The lowest [3,1]Pᵉ level of four electrons on a many-valley donor of charge 10: Temple's bound with correlated Gaussians

In an isotropic effective-mass model, four electrons with spin and valley labels are bound to a fixed charge Z = 10. In the continuum and in effective hartree, H = Σᵢ(pᵢ²/2 − 10/rᵢ) + Σᵢ<ⱼ 1/rᵢⱼ. The sector [3,1]Pᵉ has an orbital function of Young symmetry [3,1] (three electrons can share an orbital, but not four), L = 1 and even parity, with multiplets at E₁ ≤ E₂ ≤ …. Enclose E₁.

Bounds and ranges are rounded outwards (lower ends down, upper ends up), with c, η and U − E₁ rounded up, and ρ − U down. The tables' gaps and shares come from the printed numbers.

Without repulsion [3,1]Pᵉ begins with 1s²2p² at −125; 1s²2p3p (two levels) at −118.06. With hydrogenic orbitals of charge ζ, the repulsion in 1s²2p² [3,1]Pᵉ is, in Slater integrals, F⁰(1s,1s) + 4F⁰(1s,2p) + 2G¹(1s,2p)/3 + F⁰(2p,2p) − F²(2p,2p)/5 = (5/8 + 236/243 + 224/6561 + 93/512 − 9/512)ζ ≤ 1.7944ζ. So E₁ ≤ (5/4)(ζ² − 20ζ) + 1.7944ζ, or −107.699 at ζ = 9.28. Temple's inequality needs a proved ρ ≤ E₂ above the trial energy U, and −118.06 falls 10 short of this one. Bazley's inequality 1/r₁₂ ≥ P(P r₁₂ P)⁻¹P gives solvable Hamiltonians below H, where P projects on pairs from a set of hydrogenic and compact Slater-type orbitals. All omitted orbitals of each l are lowered to the first of them (marked ≥) and feel no repulsion, so the lowest state that uses one is infinitely degenerate, and caps every bound.
orbitals | states | cap (core + omitted orbitals) | E₁ ≥ | E₂ ≥
no repulsion | – | – | −125 | −118.06
1s, 2p–3p | 17 | [2,1]P° + ≥4p at −107.16 | −111.10 | −107.16
1s, 2p–4p + 2 compact | 250 | [2]S + ≥3d, ≥3d at −105.50 | −109.85 | −105.94
1s, 2p–4p + 9 compact | 4374 | [2]S + ≥3d, ≥3d at −105.17 | −109.07 | −105.33
1s, 2p–4p + 25 compact | 123893 | [2]S + ≥3d, ≥3d at −105.11 | −108.78 | −105.13
We take ρ = −105.13.

Let ψ be a normalized sum of Gaussians exp(−Σ aᵢⱼ rᵢ·rⱼ) times one component of u × v, with u and v linear in the rᵢ, projected on [3,1]Pᵉ. Put U = ⟨H⟩, R = (H − U)ψ and σ = ‖R‖. No spectrum lies between E₁ and ρ, so ⟨(H − E₁)(H − ρ)⟩ ≥ 0, which is Temple's E₁ ≥ U − σ²/(ρ − U). Gaussians lack cusps, so it can pay to discount R at high momenta. Inserting a weight 1/(H + c) > 0 replaces σ² by (ρ + c)⟨R,(H + c)⁻¹R⟩. Split H into kinetic and potential energy, T + V. In this sector H ≥ −108.78, so a dilation gives 0.85T + V ≥ −108.78/0.85. Hence H + c ≥ 0.15(T + 40) for c = 134 ≥ 0.15 × 40 + 108.78/0.85. As (ρ + c)/0.15 ≤ 193, the weighted bound is E₁ ≥ U − 193η/(ρ − U), for any η ≥ ⟨R,(T + 40)⁻¹R⟩. In ball arithmetic, with gaps relative to a binding energy of about 6.52:
Gaussians | U | ρ − U | σ² | Temple | η | weighted | its gap | seconds
1 | −98.31 | not positive | 5780 | no bound | 7.93 | no bound | – | 0.07
8 | −108.09 | 2.96 | 2590 | −984 | 0.349 | −130.9 | 350% | 0.9
30 | −108.573 | 3.44 | 936 | −381 | 0.0372 | −110.67 | 32% | 5.1
80 | −108.6164 | 3.48 | 337 | −205.5 | 0.00382 | −108.829 | 3.3% | 22
200 | −108.62040 | 3.49 | 116 | −141.9 | 3.40×10⁻⁴ | −108.6393 | 0.29% | 130
450 | −108.620716 | 3.49 | 36.9 | −119.2 | 3.32×10⁻⁵ | −108.62256 | 0.028% | 640

To get η, use 1/(T + 40) ≤ 2.61 Σ t·exp(−tT) over t = 0.01, 0.001, …. For three of the bases, here is ⟨R,exp(−tT)R⟩ with its rounded share of the sum. At all smaller t it's replaced by σ².
t | eight Gaussians | 80 Gaussians | 450 Gaussians
0.01 | 3.35 (25%) | 0.0290 (20%) | 2.21×10⁻⁴ (17%)
0.001 | 50.3 (38%) | 0.554 (38%) | 0.00460 (36%)
10⁻⁴ | 335 (25%) | 3.51 (24%) | 0.0312 (25%)
10⁻⁵ | 1350 (10%) | 16.3 (11%) | 0.148 (12%)
10⁻⁶ | – | 66.2 (4.5%) | 0.626 (4.9%)
10⁻⁷ | – | – | 2.53 (2.0%)
the rest | 2590 (2.2%) | 337 (2.6%) | 36.9 (3.2%)

The last bound loses 193 × 3.32×10⁻⁵/3.49 = 0.00184, where Temple's loses 36.9/3.49 = 10.6. Down the ladder the residual's effective kinetic energy σ²/η runs 730, 7400, 25000, 88000, 340000, 1.1×10⁶, against ⟨T⟩ ≈ 109. The earlier U lie 1.3, 1.5, 1.3, 1.1 and 0.93 times their η above the last U, whereas the bound has to allow for an error of 55.3η. The weighted bound first beats the comparison's −108.78 at 200 Gaussians. With ρ = −118.06 there would be no bound. Choosing the share of T and c afresh, the last gap would be 0.062% with ρ = −107.16, 0.036% with ρ = −105.94, 0.030% with ρ = −105.33 and 0.027% if ρ reached −104.98, a separate upper bound on E₂.

Thus −108.62256 ≤ E₁ ≤ −108.620716, with the lower bound from the weighted column at 450 Gaussians. A core with L = 0 and even parity can't couple with a free electron to Pᵉ. The [3,1]Pᵉ continuum starts at the lowest [2,1]P° level of three electrons, which a separate calculation puts in [−102.1016, −102.1013]. So E₁ is bound by 6.5191 to 6.5213. By Eckart, at most (U − E₁)/(ρ − E₁) ≤ 0.00185/3.49 ≤ 5.4×10⁻⁴ of ψ's weight is in other levels. Uncertified, ψ has ⟨rᵢ⟩ = 0.4060, ⟨rᵢⱼ⟩ = 0.6473, ⟨1/rᵢ⟩ = 5.8017 and ⟨1/rᵢⱼ⟩ = 2.471, so ⟨V⟩ = −40 × 5.8017 + 6 × 2.471 ≈ −217.2.

The same method at other charges:
Z | ρ without repulsion | ρ with Bazley's | Gaussians | U | η | weighted
4 | −18.889 | −14.344 | 450 | −14.369222 | 2.34×10⁻⁵ | −14.3884
6 | −42.5 | −35.137 | 450 | −35.790692 | 2.78×10⁻⁵ | −35.79287
18 | −382.5 | −358.50 | 450 | −374.269745 | 5.92×10⁻⁵ | −374.27196